A two-dimensional exciton with Rashba coupling in both bands

In effective atomic units, H = ½p² + (σ_xp_y − σ_yp_x) + 0.4(τ_xp_y − τ_yp_x) − 1/r describes the relative motion at zero total momentum, with Pauli matrices σ and τ for the two carriers and no exchange. Enclose E, the lowest level with J_z = L_z + (σ_z + τ_z)/2 = 0 and odd parity under x → −x combined with σ_xτ_x, in the 2D continuum.

Bounds are rounded outwards (lower ones down, upper ones up), and each ε up to which W ≥ 0 is proved is rounded down. Gaps and percentages come from the printed numbers.

The mirror parity makes the two helicities opposite, so the couplings subtract. Without the attraction, H₀ has in this sector the lowest band ½p² − √((0.6p_y)² + (0.6p_x)²). Its minimum is at |p| = 0.6, where the energy is E₀ = −0.6²/2 = −0.18. Below, a label (m, spin) stands for its normalized projection on the mirror sector, so that m = 0 with ↑↓ has the spinor (|↑↓⟩ − |↓↑⟩)/√2.

Absorbing the coupling into a matrix gauge field costs at most (1.96 + 1.96)/2, so the diamagnetic inequality gives E ≥ −2 − 1.96 = −3.96. Giving 0.38p² to the attraction puts its lowest level in this sector, n = 1/2, at −2/0.76. Then the band of H₀ − 0.38p² starts at −0.6²/0.48 = −0.75. Together, E ≥ −3.382. From above, the trial function e^(−λr) with n, m, spin = 1/2, 0, ↑↓ has ⟨H⟩ = 0.5λ² − 2λ, and λ = 2 gives E ≤ −2.

To prove E ≥ ε, show that H − ε has no negative eigenvalue. For a share t of the kinetic energy, write H − ε = [t(p² + λ²)/2 − 1/r] + W. The bracket is diagonal in the Sturmians, which are Coulomb functions with the common exponent λ and ⟨1/r⟩ = 1. Its entries are tλn − 1, with n = radial nodes + |m| + ½, so only the first few are negative. If W ≥ 0, then W ≥ WP(PWP)⁻¹PW for any projector P (Aronszajn), and with P on a few Sturmians that leaves a finite matrix. For one function φ, with w = ⟨s, Wφ⟩ on each Sturmian s, the determinant changes sign, so that one negative eigenvalue is lifted, if ⟨φ, Wφ⟩ + Σw²/(tλn − 1) < 0. Sturmians left out of a table have w = 0.

Take t = 0.72, λ = 2.2 and ε = −2.386. Then the band of H₀ − 0.36p² starts at −0.6²/0.56 = −9/14. That is at least ε + tλ²/2 = −0.6436, so W ≥ 0. For the single Sturmian φ with n, m, spin = 1/2, 0, ↑↓,
  Wφ = [0.308/r − 0.034 + (σ_xp_y − σ_yp_x) + 0.4(τ_xp_y − τ_yp_x)]φ.
The table has each operator's element between s and φ at λ = 1. By scaling, w is their sum with the weights −0.034/2.2 ≈ −0.015455, 1 and 0.4, plus 0.308 for s = φ.
s (n, m, spin) | overlap | σ_xp_y − σ_yp_x | τ_xp_y − τ_yp_x | w | tλn − 1 | w²/(tλn − 1)
1/2, 0, ↑↓ | 1/2 | 0 | 0 | 0.3003 | −0.208 | −0.4336
3/2, 0, ↑↓ | −1/2 | 0 | 0 | 0.007728 | 1.376 | 4.3e-5
3/2, 1, ↓↓ | 0 | √2/2 | −√2/2 | 0.4243 | 1.376 | 0.1308
The last column and ⟨φ, Wφ⟩ = 0.3003 add up to −0.0025 < 0. That lifts the bracket's only negative entry, so E ≥ −2.386.

A mixture φ = Σ c·s does better, at t = 0.77, λ = 2 and ε = −2.35. Then the band of H₀ − 0.385p² starts at −0.6²/0.46 = −18/23. That covers ε + tλ²/2 = −0.81. With ⟨X⟩ for ⟨s, Xφ⟩ at λ = 2,
  w = ⟨s, Wφ⟩ = 0.46·n·c + 0.35⟨1⟩ + ⟨σ_xp_y − σ_yp_x⟩ + 0.4⟨τ_xp_y − τ_yp_x⟩.
s (n, m, spin) | c | ⟨1⟩ | ⟨σ_xp_y − σ_yp_x⟩ | ⟨τ_xp_y − τ_yp_x⟩ | w | tλn − 1 | w²/(tλn − 1)
1/2, 0, ↑↓ | 6 | 1.5000 | −0.70711 | 0.70711 | 1.4807 | −0.23 | −9.5325
3/2, 0, ↑↓ | 0 | −1.5000 | 0 | 0 | −0.52500 | 1.31 | 0.21040
3/2, 1, ↓↓ | −1 | −0.75000 | 4.2426 | −4.2426 | 1.5931 | 1.31 | 1.9374
5/2, 0, ↑↓ | 0 | 0 | 0.70711 | −0.70711 | 0.42427 | 2.85 | 0.0632
5/2, 1, ↓↓ | 0 | 0.43301 | 0 | 0 | 0.15155 | 2.85 | 0.00806
Here Σ cw = 7.291 and the last column sums to −7.313. Their total is negative, so E ≥ −2.35.

Now P takes all Sturmians with n ≤ N. The upper bound is Rayleigh–Ritz's in the same shells, with its own λ, and both are checked in interval arithmetic.
N | functions | λ | t | lower | upper | gap/binding | seconds, given λ
1/2 | 1 | 2.2 | 0.72 | −2.386 | −2.00 | 0.18 | 0.007
3/2 | 3 | 2.2 | 0.71 | −2.3416 | −2.3340 | 0.0035 | 0.007
5/2 | 5 | 2.2 | 0.71 | −2.340260 | −2.33999 | 1.2e-4 | 0.007
9/2 | 9 | 2.2 | 0.71 | −2.34022564 | −2.34022547 | 7.9e-8 | 0.007
The binding energy obeys 2.16022547 ≤ E₀ − E ≤ 2.16022564, and relative gaps use its lower end. The earlier lower bounds fall short of the best upper one by 75% (diamagnetic inequality), 48% (shared kinetic energy), 2.1% (one-function projection) and 0.45% (mixture).

Perturbation theory from −2 adds −0.36 (|m| = 1) at second order. Its total, −2.3600, is below the best lower bound by 0.92% of the binding energy.

At N = 5/2 and λ = 2.2, a small t leaves more Sturmians with tλn < 1, and a large t makes W ≥ 0 fail sooner:
t | 1/(tλ) | W ≥ 0 is proved up to ε = | lower
0.07 | 6.49 | −0.363 | none found
0.2 | 2.27 | −0.709 | −2.3427
0.4 | 1.14 | −1.268 | −2.34066
0.71 | 0.640 | −2.339 | −2.340260
0.85 | 0.535 | −3.257 | −3.258

The best Ritz function's moments (uncertified), with the first trial's in brackets, are ⟨1/r⟩ ≈ 4.03 (4.00), ⟨r⟩ ≈ 0.493 (0.500), ⟨σ_xp_y − σ_yp_x⟩ ≈ −1.08 (0), ⟨τ_xp_y − τ_yp_x⟩ ≈ 1.08 (0) and ⟨σ·τ⟩ ≈ −2.60 (−3.00). The weights of abs(m) = 0 and 1 are 0.9000 and 0.1000.

Varying a factor on the coupling:
factor | E₀ | binding at least | at most
0.3 | −0.0162 | 2.0160 | 2.0161
0.7 | −0.0882 | 2.0829 | 2.0830
1 | −0.18 | 2.1602 | 2.1603
1.4 | −0.3528 | 2.2876 | 2.2877

The sector's lowest level of H + g(σ_xp_y − σ_yp_x) is concave in g, and its slope is the mean ⟨σ_xp_y − σ_yp_x⟩. So the chords between lower bounds at ±g and E ≤ −2.34022547 enclose that mean.
g | lower at g | lower at −g | mean ≥ | ≤
0.3 | −2.72763456 | −2.08856613 | −1.30 | −0.83
0.03 | −2.37329522 | −2.30850692 | −1.103 | −1.057
0.003 | −2.34347226 | −2.33699253 | −1.0823 | −1.0776